Ternary alloy on the bcc lattice: how to share the energy among clusters

The infinite bcc lattice consists of the integer points (x, y, z) with all three coordinates even or all odd, with metric R² = x² + y² + z². Each site holds an atom X, Y or Z. An X or Y has the energy −μ, and a pair of them has V, labelled by its symmetry class and species. Z has no energy.

class | R² | example | pairs per site
1 | 3 | (0,0,0) to (1,1,1) | 4

Bound the ground-state energy per site, E₀, for (V₁_XX, V₁_YY, V₁_XY, μ_X, μ_Y) = (8, −7, −9, 3, 6), (6, 2, 3, 12, 3) and (10, 11, 7, 5, 47).

With θ and P the fractions of sites and of ordered pairs that hold those species, the energy per site is E = 4V₁_XX P₁_XX + 4V₁_YY P₁_YY + 8V₁_XY P₁_XY − μ_X θ_X − μ_Y θ_Y. If a cluster's energy ε averages to E over its symmetry images, then E₀ ≥ min ε. Equal shares divide each coefficient by the number of such terms in the cluster. Optimized shares, from a linear program, move weight between terms that are congruent under the lattice's symmetries. Consistent marginals also allow differences of congruent products that are not in H, which average to zero too. Every bound is checked exactly on all states. The clusters need not be nested, and a site's letter also stands for its value.

sites | cluster | terms in θ_X, θ_Y, P₁_XX, P₁_YY, P₁_XY | states up to symmetry
5 | a (0,0,0), b (2,2,0), c (1,1,1), d (2,0,2), e (0,2,2) | 5, 5, 4, 4, 8 | 45
6 | a (1,1,−1), b (0,0,0), c (2,0,0), d (0,2,0), e (2,2,0), f (1,1,1) | 6, 6, 8, 8, 16 | 126
8 | a (1,1,−1), b (0,0,0), c (2,0,0), d (0,2,0), e (1,−1,1), f (−1,1,1), g (1,1,1), k (0,0,2) | 8, 8, 13, 13, 26 | 771

For (8, −7, −9, 3, 6), take species Y where x ≡ 0 mod 2; otherwise species X (2-site cell). Its moments (θ_X, θ_Y, P₁_XX, P₁_YY, P₁_XY) are (1/2, 1/2, 0, 0, 1/2), so E₀ ≤ −81/2. The table gives a lowest state of each cluster under equal shares, and its lower bounds. Gaps, in brackets, are relative to the ordering energy (a uniformly random configuration’s energy minus this one’s), −95/9 + 81/2 = 539/18. Consistent marginals gain nothing over optimized shares on these clusters. An entry “same” repeats the bound to its left.

sites | lowest state | equal | optimized
5 | YYXYY | −207/5 (3.0%) | −81/2
6 | XYYYYX | −41 (1.7%) | −81/2
8 | XYYYXXXY | −81/2 | same

So E₀ = −81/2. On 5 sites equal shares pick YYXYY, which, averaged over the cluster's symmetries, gives ⟨aˣcʸ⟩ = 0 but ⟨aʸcˣ⟩ = 1 (aˣ is 1 if a holds X, and otherwise 0), although these are congruent.

For (6, 2, 3, 12, 3), take species X where x ≡ 0 mod 2; otherwise species Z (2-site cell). Its moments are (1/2, 0, 0, 0, 0), so E₀ ≤ −6. Gaps, in brackets, are relative to the ordering energy, 11/9 + 6 = 65/9. Consistent marginals gain nothing over optimized shares on these clusters.

sites | lowest state | equal | optimized
5 | XXZXX | −48/5 (50%) | −6
6 | ZXXXXZ | −8 (28%) | −6
8 | ZXXXZZZX | −6 | same

So E₀ = −6. On 5 sites equal shares pick XXZXX, which gives ⟨cˣ⟩ = 0 but ⟨aˣ⟩ = 1.

For (10, 11, 7, 5, 47), take species Y where x ≡ 0 mod 2; otherwise species Z (2-site cell). Its moments are (0, 1/2, 0, 0, 0), so E₀ ≤ −47/2. Gaps, in brackets, are relative to the ordering energy, −16/9 + 47/2 = 391/18. Consistent marginals gain nothing over optimized shares on these clusters.

sites | lowest state | equal | optimized
5 | YYZYY | −188/5 (65%) | −47/2
6 | ZYYYYZ | −94/3 (36%) | −47/2
8 | ZYYYZZZY | −47/2 | same

So E₀ = −47/2. On 5 sites equal shares pick YYZYY, which gives ⟨cʸ⟩ = 0 but ⟨aʸ⟩ = 1.

The linear programs for the two largest clusters took 0.07 s on 6 sites and 0.4 s on 8 sites.